The order of the levels of a potential that changes its power

In the continuum in three dimensions, H = −∇² + V(r) (ħ = 1, mass ½), with V(r) = 0.5r⁴/(1 + r²). A level's label starts with its number of radial nodes plus one. In what order do the lowest levels come, and how short a proof does each step have?

Bounds are rounded outwards (lower ones down, upper ones up), and each staircase's heights away from the curve that it bounds, sometimes with an extra margin. Gaps between levels come from the printed numbers.

At a fixed energy ε, the reduced radial function obeys w″ = Qw, with Q = ℓ(ℓ + 1)/r² + (V − ε). By Sturm's theorem its zeros count the sector's levels below ε, and raising Q can only remove zeros. So a staircase above Q can prove that one level is below ε, and a staircase below Q that the next is above. The table lists consecutive levels from a validated integration, with the running number of states, not counting spin. It then gives the uncertified kinetic energy, the gap to the next level, between the middles of their intervals and relative to the lower one's kinetic energy, a separating ε, and the fewest steps found for the two staircases, with at most 60 each and round radii.

level | E between | states | ⟨T⟩ | gap | ε | steps
1s | 1.824 and 1.825 | 1 | 1.01 | 133% | 2.5 | 4 + 3
1p | 3.172 and 3.173 | 4 | 1.72 | 80% | 3.9 | 8 + 3
1d | 4.5513 and 4.5514 | 9 | 2.44 | 1.9% | – | none found
2s | 4.5988 and 4.5989 | 10 | 2.44 | 55% | 5.3 | 6 + 3
1f | 5.9439 and 5.9440 | 17 | 3.15 | 1.1% | – | none found
2p | 5.9797 and 5.9798 | 20 | 3.15 | 43% | 6.7 | 12 + 3
1g | 7.3438 and 7.3439 | 29 | 3.86 | 0.67% | – | none found
2d | 7.3698 and 7.3699 | 34 | 3.86 | 0.80% | – | none found
3s | 7.4005 and 7.4006 | 35 | 3.86 | – | – | –

Three of these pairs of staircases are written out below. On a step of height ±k², let a be k times its length. Then y = w′/w becomes k(y + k tanh a)/(k + y tanh a) for +k², and k(y − k tan a)/(k + y tan a) for −k². w starts at zero, and the last step adds a zero if it's entered with y < −k. A wall is an infinitely high step, which starts w at zero or ends the count. Each row gives the radius where a step ends, its height (proved in interval arithmetic), a, the new y and the zeros so far. The proof itself uses unrounded a and y.

For 1p < 3.9, Q = 2/r² − 3.9 + 0.5r⁴/(1 + r²), and a staircase above Q must give at least one zero:
r | height | a | y | zeros
0.39 | wall | – | ∞ | 0
0.72 | 9.26 | 1.004 | 3.986 | 0
1.05 | 0.05 | 0.07379 | 1.730 | 0
2 | −1.79 | 1.271 | −0.5011 | 0
2.4 | −1.09 | 0.4176 | −1.225 | 0
2.9 | 0.1 | 0.1581 | −2.996 | 0
4.1 | 4.16 | 2.448 | 2.207 | 1
∞ | wall | – | – | 1

For 1d > 3.9, Q = 6/r² − 3.9 + 0.5r⁴/(1 + r²), and a staircase below Q must give no zeros:
r | height | a | y | zeros
1.05 | 1.831 | 1.421 | 1.521 | 0
2.95 | −0.825 | 1.726 | −0.7548 | 0
∞ | 0.692 | – | k ≈ 0.8319 | 0

For 2s < 5.3, Q = 0.5r⁴/(1 + r²) − 5.3, and a staircase above Q must give at least two zeros:
r | height | a | y | zeros
1.15 | −4.92 | 2.551 | −3.307 | 0
2.35 | −2.96 | 2.065 | −0.02423 | 1
2.8 | −1.82 | 0.6071 | −0.9734 | 1
3.3 | −0.31 | 0.2784 | −2.264 | 1
4.5 | 4.35 | 2.503 | 2.902 | 2
∞ | wall | – | – | 2

For 1f > 5.3, Q = 12/r² − 5.3 + 0.5r⁴/(1 + r²), and a staircase below Q must give no zeros:
r | height | a | y | zeros
1.35 | 1.872 | 1.847 | 1.438 | 0
3.3 | −0.817 | 1.763 | −0.8470 | 0
∞ | 0.788 | – | k ≈ 0.8877 | 0

For 2p < 6.7, Q = 2/r² − 6.7 + 0.5r⁴/(1 + r²), and a staircase above Q must give at least two zeros:
r | height | a | y | zeros
0.31 | wall | – | ∞ | 0
0.57 | 14.12 | 0.9770 | 4.998 | 0
0.82 | −0.5 | 0.1768 | 2.153 | 0
1.1 | −3.59 | 0.5305 | 0.6250 | 0
1.9 | −4.71 | 1.736 | −18.79 | 0
2.65 | −3.34 | 1.371 | 0.5595 | 1
2.95 | −2.56 | 0.4800 | −0.2314 | 1
3.2 | −1.84 | 0.3391 | −0.7553 | 1
3.5 | −0.87 | 0.2798 | −1.334 | 1
3.9 | 0.57 | 0.3020 | −2.307 | 1
4.8 | 4.43 | 1.894 | 6.214 | 2
∞ | wall | – | – | 2

For 1g > 6.7, Q = 20/r² − 6.7 + 0.5r⁴/(1 + r²), and a staircase below Q must give no zeros:
r | height | a | y | zeros
1.6 | 2.032 | 2.281 | 1.456 | 0
3.6 | −0.808 | 1.798 | −0.8896 | 0
∞ | 0.859 | – | k ≈ 0.9268 | 0